A particle in a polyiamond of 22 triangles

·· ·· ▲A ·· ·· ··
▼B ▲C ▼D ▲E ▼F ··
·· ▼G ▲H ▼I ▲J ▼K
▼L ▲M ▼N ▲O ▼P ▲Q
▲R ▼S ▲T ▼U ·· ▼V

These equilateral triangles of side 1 are joined along their common edges. Bound the lowest eigenvalue λ₁ of the continuum −∇² with hard walls. Then enclose the next levels.

Bounds are rounded outwards (lower ones down, upper ones up), and the tabulated levels μ are rounded down. Gaps and ratios come from the printed bounds.

The area is 11√3/2, so Faber–Krahn gives λ₁ ≥ 1.907. Along the three lattice directions, chord lengths ℓ are at most (4, 4, 3) in E, H, I and N; (4, 3, 3) in J, O and P; (4, 3, 2) in C, D, G, M and U. Each chord costs at least π²/ℓ², |∇ψ|² is 2/3 of the three squared derivatives' sum, and no triangle, listed or not, has a smaller Σ1/ℓ² than the first, so λ₁ ≥ (2π²/3)(1/16 + 1/16 + 1/9) ≥ 1.553.

Crouzeix–Raviart functions are linear on each triangle and match only at edge midpoints. Their lowest level μ obeys μu = 16u − 4s, where s sums u over the other edges of an edge's two triangles. By Collatz–Wielandt, the largest s/u for any positive u on the 24 inner edges bounds μ from below:

edge | u | s | s/u ≤
AD | 27 | 40 + 52 = 92 | 3.408
BC | 22 | 40 + 36 = 76 | 3.455
CD | 40 | 27 + 22 + 36 + 52 = 137 | 3.425
CG | 36 | 22 + 40 + 62 = 124 | 3.445
DE | 52 | 27 + 40 + 37 + 75 = 179 | 3.443
EF | 37 | 52 + 75 = 127 | 3.433
EI | 75 | 52 + 37 + 89 + 81 = 259 | 3.454
GH | 62 | 36 + 89 + 89 = 214 | 3.452
HI | 89 | 75 + 62 + 89 + 81 = 307 | 3.450
HN | 89 | 62 + 89 + 73 + 83 = 307 | 3.450
IJ | 81 | 75 + 89 + 44 + 71 = 279 | 3.445
JK | 44 | 81 + 71 = 152 | 3.455
JP | 71 | 81 + 44 + 73 + 46 = 244 | 3.437
LM | 35 | 73 + 45 = 118 | 3.372
MN | 73 | 89 + 35 + 45 + 83 = 252 | 3.453
MS | 45 | 35 + 73 + 21 + 26 = 155 | 3.445
NO | 83 | 89 + 73 + 73 + 52 = 287 | 3.458
OP | 73 | 71 + 83 + 52 + 46 = 252 | 3.453
OU | 52 | 83 + 73 + 23 = 179 | 3.443
PQ | 46 | 71 + 73 + 14 = 158 | 3.435
QV | 14 | 46 | 3.286
RS | 21 | 45 + 26 = 71 | 3.381
ST | 26 | 45 + 21 + 23 = 89 | 3.424
TU | 23 | 52 + 26 = 78 | 3.392

So μ ≥ 16 − 4×287/83 = 180/83, from NO. Liu's bound 1/λ₁ ≤ 1/μ + (0.1893h)² allows for what such functions miss on triangles of side h. With h = 1 it gives λ₁ ≥ 2.012. From above, take a continuous piecewise linear ψ with these values on the lattice with h = 1/2, where dots lie on the wall:

             ·
           ·   ·
 ·   ·   ·   3   ·   ·   ·
   ·   3   7   8   4   ·
     ·   7  13  12   ·   ·   ·
       ·  11  17  13   5   ·
 ·   ·   ·  15  18  11   ·
   ·   4  12  17  13   5   ·
     ·   8  12  10   ·   1   ·
   ·   3   6   6   ·   ·   ·
 ·   ·   ·   ·   ·       ·

With Σψ² = 2816 and Σψψ′ = 6748 over neighbouring pairs, λ₁ ≤ 32(8448 − 6748)/(8448 + 6748) ≤ 3.580. On finer meshes, the same two methods give:

h | edges | μ | lower | upper | gap/upper | time
1/2 | 114 | 2.711 | 2.646 | 3.573 | 26% | 10 ms
1/4 | 492 | 2.915 | 2.896 | 3.235 | 10% | 20 ms
1/8 | 2040 | 2.9992 | 2.994 | 3.126 | 4.2% | 60 ms
1/16 | 8304 | 3.0336 | 3.032 | 3.086 | 1.7% | 0.9 s (also bounding λ₂ to λ₉)

The finest mesh also proves λ₂ ≥ ρ = 5.29. For a normalized trial state u of energy Λ < ρ and a field σ with div σ = −Λu, let η² = ∫|σ − ∇u|². Lehmann–Goerisch gives 1/λ₁ ≤ 1/Λ + ρη²/(Λ²(ρ − Λ)).

degree | triangles | η² | lower | upper Λ | gap/upper | time
2 | 88 | 0.099 | 2.90 | 3.13 | 7.3% | 20 ms
4 | 88 | 0.0255 | 3.014 | 3.0743 | 2.0% | 30 ms
2 | 220, graded | 0.0136 | 3.038 | 3.071 | 1.1% | 30 ms
4 | 352, graded | 0.00012 | 3.05832 | 3.05861 | 0.0095% | 80 ms

With λ₆ ≥ 13.6 and five trial states of degree 4, the matrix form of the same bound gives:

level | Liu, h = 1/16 | lower | upper | upper over λ₁'s
2 | 5.299 | 5.32212 | 5.32237 | 1.74
3 | 7.407 | 7.44437 | 7.44486 | 2.43
4 | 10.66 | 10.7547 | 10.7579 | 3.52
5 | 11.40 | 11.4896 | 11.4937 | 3.76